A Delsarte–Yudin test of the axes through a Reed–Solomon code of length 11 and dimension 3 over GF(11) as a ground state of 1/r⁶ on ℝP¹⁰⁹

N = 1331 undirected axes in ℝ¹¹⁰ act as classical particles. Two at an angle θ have the distance r = sin θ. The energy E sums 1/r⁶ over all 885115 pairs, and E₀ is its minimum. The candidate is the axes through the values of all polynomials of degree below 3 over GF(11) at 11 fixed points, with each symbol replaced by a vertex of a regular simplex in ℝ¹⁰ centred at 0 and the whole vector normalized.

Bounds are rounded outwards (lower ones down, upper ones up). Unlike other decimals, differences from a bound (also as percentages) use its printed value.

Words that differ in w places have the inner product 1 − (1/10)w. Any 3 symbols determine a word, so inclusion–exclusion counts its partners as 550 at w = 9, 220 at w = 10, 560 at w = 11. For axes these inner products are squared.

With t = cos²θ, a pair has f(t) = 1/(1 − t)³. The zonal polynomials of ℝP¹⁰⁹ are P₁ = (110t − 1)/109, P₂ = (4256t² − 224t + 1)/4033, P₃ = (520144t³ − 66120t² + 1710t − 5)/455729, … Decimals are calculated from unrounded values, and then rounded.
t | partners n | f | P₁ | P₂ | P₃
0 | 220 | 1 | −1/109 | 1/4033 | −5/455729
1/100 | 1110 | 1.03061015 | 1/1090 | −509/2520625 | 1.3184×10⁻⁵
So E/N = ½ Σ n f = 681.98863. The candidate's structure factors S_k = 1 + Σ n P_k are S₁ = 0, S₂ = 418627/504125, S₃ = 1.0122, so it's a 1-design. Any configuration's S_k are sums of squares, and for h = Σ c_k P_k,
2E/N = 1331c₀ − h(1) + Σ n (f − h) + Σ_(k≥1) c_k S_k.
A bound needs h ≤ f and c₁, c₂, … ≥ 0.

Interpolating f at its own 0, 1/100, 1/100 gives Newton coefficients 1, 3.06101521, 6.20458542, and h = 1.02877421 + 3.29529443 P₁ + 5.87948614 P₂. It proves E₀/N ≥ 679.547, and misses the candidate by (c₂S₂)/2 ≈ 2.44.

With S₁ = 0 the 1330 partners have the mean t = 111/13300, so Jensen's inequality suggests a tangent nearby. At t = 1/120, f = 1.02542253 and f′ = 3.10211857, so the tangent is h = 1.02777262 + 3.07391749 P₁. The slack f − h = (14400/200533921)(t − 1/120)²(85921 − 114960t + 43200t²)/(1 − t)³ is nonnegative on [0, 1). Hence E₀/N ≥ (1331c₀ − h(1))/2 ≈ (1331 × 1.02777262 − 4.10169011)/2, and
681.9318 ≤ E₀/N ≤ 681.9887.

These bounds differ by 0.0569, which is 2.6% of the 2.20 saved over random positions. Of the slack, 83.0% comes from t = 0 and 17.0% from t = 1/100.